H₈⁷⁺ as a cube: a two-sided bound from Temple's inequality, with the next level bounded by Sturmians

An electron moves around these fixed nuclei, with positions (x, y, z) in bohr:
  1: charge 1 at (0.5, 0.5, 0.5)
  2: charge 1 at (−0.5, 0.5, 0.5)
  3: charge 1 at (−0.5, −0.5, 0.5)
  4: charge 1 at (0.5, −0.5, 0.5)
  5: charge 1 at (0.5, 0.5, −0.5)
  6: charge 1 at (−0.5, 0.5, −0.5)
  7: charge 1 at (−0.5, −0.5, −0.5)
  8: charge 1 at (0.5, −0.5, −0.5)
E is the ground-state energy. In atomic units, without the constant repulsion between the nuclei, H = −∇²/2 + V, where V is the sum over the nuclei of −(charge)/(distance from the nucleus). Write Δ for ∇².
A variational calculation with many Gaussians gives E ≈ −7.026 (computed). It guides the search, but the proof does not rely on it. The task is to bound E from both sides, without a basis set. Proved bounds are rounded outwards at each step, and the window comes from the printed bounds.

Let E₁ be the next level among states that are even in x, y and z, as the lowest one is. On these states (H − E)(H − E₁) ≥ 0, as no level lies between. For a trial state with mean ⟨H⟩ < E₁ and variance σ² = ⟨H²⟩ − ⟨H⟩², that gives
  ⟨H⟩ − σ²/(E₁ − ⟨H⟩) ≤ E ≤ ⟨H⟩ (Temple's inequality).
E₁ may be replaced by a proved lower bound that is still above ⟨H⟩, but not by a variational estimate, which is too high. So first bound E₁ from below.

Let T = (k² − ∇²)/2. By the Birman–Schwinger principle, H has as many levels below −k²/2 as −kT⁻¹V has eigenvalues above k. For one nucleus of charge Z, that operator's eigenvalues are Z/n, and its eigenfunctions are the Sturmians of shell n, which are hydrogen-like orbitals that all have the exponent k. Keep the shells n ≤ N on each nucleus, and raise its other eigenvalues to Z/(N + 1). In the inner product ⟨f|T|g⟩, that gives
  −kT⁻¹V ≤ C + F,
where the number C is the sum of Z/(N + 1) over the nuclei, and F is the sum of Z(1/n − 1/(N + 1)) times the projection on each shell that is kept. F has finite rank, so its eigenvalues are those of a small matrix of the Sturmians' overlaps. These are polynomials times exponentials, such as (1 + kR) exp(−kR) for two 1s Sturmians a distance R apart. If C plus F's second largest eigenvalue on these states is at most k, then E₁ ≥ −k²/2. Here are the smallest such k, rounded up, as shells are added:
  N | size of the matrix | C | k | F's two largest eigenvalues | −k²/2, rounded down
  1 | 1 | 4.000 | 4.01 | 0.675 and no other | −8.05
  2 | 5 | 2.667 | 2.99 | 1.703, 0.321 | −4.48
  3 | 14 | 2.000 | 2.68 | 2.587, 0.675 | −3.60
At k = 2.68, the condition was verified in interval arithmetic, which proves E₁ ≥ −3.6.

Terms that are alike share a coefficient, and are written as sums:
  Σ is over all the nuclei
  Σ_K is over the pairs (1, 2), (1, 4), (1, 5), (2, 3), (2, 6), (3, 4), (3, 7), (4, 8), (5, 6), (5, 8), (6, 7) and (7, 8), 1.0 apart
  Σ_L is over the pairs (1, 3), (1, 6), (1, 8), (2, 4), (2, 5), (2, 7), (3, 6), (3, 8), (4, 5), (4, 7), (5, 7) and (6, 8), 1.4 apart
  Σ_M is over the pairs (1, 7), (2, 8), (3, 5) and (4, 6), 1.7 apart
  Σ_U is over the triples (1, 3, 6), (1, 3, 8), (1, 6, 8), (2, 4, 5), (2, 4, 7), (2, 5, 7), (3, 6, 8) and (4, 5, 7)
Inside a sum, a, b and d are the electron's distances from the first, second and third nucleus. So |∇a| = 1 and Δa = 2/a, and c = ∇a·∇b is the cosine of the angle between the directions to the two nuclei. Also r² = x² + y² + z².

Now take ψ = P, with P a combination of Slater-like functions, so that Hψ = VP − ΔP/2. The variance is the mean square of Hψ/ψ − ⟨H⟩, the deviation of the local energy. The tables of regions show where that is large, but do not steer the search. Each round scans a fixed list of functions, with exponents and constants sized from the variational calculation, skipping any that are nearly combinations of those in use. Of the candidates that do not raise ⟨H⟩ too far, it keeps the one that gives the least σ². The others shown are sampled afterwards, favouring a low σ² or ⟨H⟩ but leaving out near-ties with the one kept. These rounds are only computed, and the last state is then treated rigorously.

Using the computed E, draw an exponent at random near 0.9√(−2E), and round it. Start with equal orbitals on all the nuclei, P = Σ(exp(−3.5a)).
Then ⟨H⟩ ≈ −6.03 and σ² ≈ 37. Temple's correction is about 37/2.4 ≈ 15.

Round 1. The variance comes from these regions:
  region | probability | share of σ² | mean deviation there
  within 0.3 of a nucleus | 26% | 88% | 6
  in between | 73% | 12% | −2.0
  over 1 from every nucleus | 1% | under 0.5% | −1.9
Some of the candidates have these Laplacians:
  f = Σ_M(ab exp(−3a − 3b)), Δf = Σ_M((2a/b + 2b/a − 6a(2 + c) − 6b(2 + c) + 2c + 18ab(1 + c)) exp(−3a − 3b)).
  f = Σ_K(exp(−3.5a − 1.75b) + exp(−1.75a − 3.5b)), Δf = Σ_K((−7/a − 3.5/b + 3.0625(5 + 4c)) exp(−3.5a − 1.75b) + (−3.5/a − 7/b + 3.0625(5 + 4c)) exp(−1.75a − 3.5b)).
  f = Σ_L((a + b) exp(−1.75a − 1.75b)), Δf = Σ_L((2/a − 3.5(a + b)/a + 2/b − 3.5(a + b)/b − 7(1 + c) + 6.125(1 + c)(a + b)) exp(−1.75a − 1.75b)).
With the coefficients that minimize σ² for each of the 79 candidates, the results include:
  function | its coefficient | ⟨H⟩ | σ²
  Σ_M(ab exp(−3a − 3b)) | 170 | −6.8683 | 1.17
  Σ_U((a + b + d) exp(−1.2a − 1.2b − 1.2d)) | 7.1 | −7.0219 | 0.0340
  Σ_K(exp(−3.5a − 1.75b) + exp(−1.75a − 3.5b)) | −0.88 | −5.6844 | 35.6
  Σ_L((a + b) exp(−1.75a − 1.75b)) | 7.4 | −6.9918 | 0.149
Keep Σ_U((a + b + d) exp(−1.2a − 1.2b − 1.2d)). Rounded, P = Σ(exp(−3.5a)) + 7 Σ_U((a + b + d) exp(−1.2a − 1.2b − 1.2d)).
Then ⟨H⟩ ≈ −7.0219 and σ² ≈ 0.034. Temple's correction is about 0.034/3.4 ≈ 0.010.

Round 2. The variance comes from these regions:
  region | probability | share of σ² | mean deviation there
  within 0.3 of a nucleus | 12% | 42% | −0.24
  in between | 85% | 48% | 0.02
  over 1 from every nucleus | 3% | 10% | 0.36
Some of the candidates have these Laplacians:
  f = Σ(a² exp(−3.5a)), Δf = Σ((6 − 21a + 12.25a²) exp(−3.5a)).
  f = Σ_M(exp(−5a − 5b)), Δf = Σ_M((−10/a − 10/b + 50 + 50c) exp(−5a − 5b)).
  f = Σ_L(exp(−2.8a − 0.7b) + exp(−0.7a − 2.8b)), Δf = Σ_L((−5.6/a − 1.4/b + 0.49(17 + 8c)) exp(−2.8a − 0.7b) + (−1.4/a − 5.6/b + 0.49(17 + 8c)) exp(−0.7a − 2.8b)).
  f = Σ_M((a² − b²) exp(−10a) + (b² − a²) exp(−10b)), Δf = Σ_M((−60a + 20b²/a + 100a² − 100b² + 40bc) exp(−10a) + (20a²/b − 60b − 100a² + 40ac + 100b²) exp(−10b)).
  f = Σ(exp(−3.5a)/(2 + a)), Δf = Σ((−7/(a(2 + a)) + 12.25/(2 + a) − 2/(a(2 + a)²) + 7/(2 + a)² + 2/(2 + a)³) exp(−3.5a)).
  f = Σ(a² exp(−10a)), Δf = Σ((6 − 60a + 100a²) exp(−10a)).
With the coefficients that minimize σ² for each of the 77 candidates, the results include:
  function | its coefficient | ⟨H⟩ | σ²
  Σ(a² exp(−3.5a)) | −1.6 | −7.0251 | 0.0119
  Σ_M(exp(−5a − 5b)) | no gain (meaning under about 1%)
  Σ_L(exp(−2.8a − 0.7b) + exp(−0.7a − 2.8b)) | −3.1 | −7.0250 | 0.00928
  Σ_M((a² − b²) exp(−10a) + (b² − a²) exp(−10b)) | 0.036 | −7.0221 | 0.0224
  Σ(exp(−3.5a)/(2 + a)) | −1.0 | −7.0209 | 0.0293
  Σ(a² exp(−10a)) | 6.8 | −7.0224 | 0.0244
Keep Σ_L(exp(−2.8a − 0.7b) + exp(−0.7a − 2.8b)). Rounded, P = Σ(exp(−3.5a)) − 9.6 Σ_U((a + b + d) exp(−1.2a − 1.2b − 1.2d)) − 3.1 Σ_L(exp(−2.8a − 0.7b) + exp(−0.7a − 2.8b)).
Then ⟨H⟩ ≈ −7.0250 and σ² ≈ 0.0093. Temple's correction is about 0.0093/3.4 ≈ 0.0027.

Round 3. The variance comes from these regions:
  region | probability | share of σ² | mean deviation there
  within 0.3 of a nucleus | 13% | 31% | −0.06
  in between | 85% | 58% | within ±0.005
  over 1 from every nucleus | 2% | 11% | 0.22
Some of the candidates have these Laplacians:
  f = Σ_L(ab exp(−3a − 3b)), Δf = Σ_L((2a/b + 2b/a − 6a(2 + c) − 6b(2 + c) + 2c + 18ab(1 + c)) exp(−3a − 3b)).
  f = Σ(a² exp(−6a)), Δf = Σ((6 − 36a + 36a²) exp(−6a)).
  f = Σ_K((a² − b²) exp(−6a) + (b² − a²) exp(−6b)), Δf = Σ_K((−36a + 12b²/a + 36a² − 36b² + 24bc) exp(−6a) + (12a²/b − 36b − 36a² + 24ac + 36b²) exp(−6b)).
  f = exp(−3.5√(0.5 + r²)), Δf = (12.25r²/(0.5 + r²) + 3.5r²/((0.5 + r²)√(0.5 + r²)) − 10.5/√(0.5 + r²)) exp(−3.5√(0.5 + r²)).
  f = Σ_K((a + b) exp(−1.75a − 1.75b)), Δf = Σ_K((2/a − 3.5(a + b)/a + 2/b − 3.5(a + b)/b − 7(1 + c) + 6.125(1 + c)(a + b)) exp(−1.75a − 1.75b)).
With the coefficients that minimize σ² for each of the 73 candidates, the results include:
  function | its coefficient | ⟨H⟩ | σ²
  Σ_L(ab exp(−3a − 3b)) | −52 | −7.02564 | 0.00358
  Σ(a² exp(−6a)) | −2.3 | −7.02508 | 0.00846
  Σ_M(ab exp(−3a − 3b)) | −54 | −7.02544 | 0.00551
  Σ_K((a² − b²) exp(−6a) + (b² − a²) exp(−6b)) | −0.30 | −7.02481 | 0.00829
  exp(−3.5√(0.5 + r²)) | −4.2 | −7.02526 | 0.00820
  Σ_K((a + b) exp(−1.75a − 1.75b)) | no gain
Keep Σ_L(ab exp(−3a − 3b)). Rounded, P = Σ(exp(−3.5a)) − 18 Σ_U((a + b + d) exp(−1.2a − 1.2b − 1.2d)) − 6.6 Σ_L(exp(−2.8a − 0.7b) + exp(−0.7a − 2.8b)) − 52 Σ_L(ab exp(−3a − 3b)).
Then ⟨H⟩ ≈ −7.0256 and σ² ≈ 0.0036. Temple's correction is about 0.0036/3.4 ≈ 0.0011.
One more round finds a smaller σ², but it is below the search's preset floor on σ², so that state is not kept, and the search stops.

For the last state kept, integration with interval arithmetic on boxes, with separate bounds at the nuclei and far away, gives −7.02574 ≤ ⟨H⟩ ≤ −7.02555 and σ² ≤ 0.00364. Temple's correction is at most 0.00364/3.42 ≤ 0.00107, which proves −7.02681 ≤ E ≤ −7.02555, a window of 0.0013.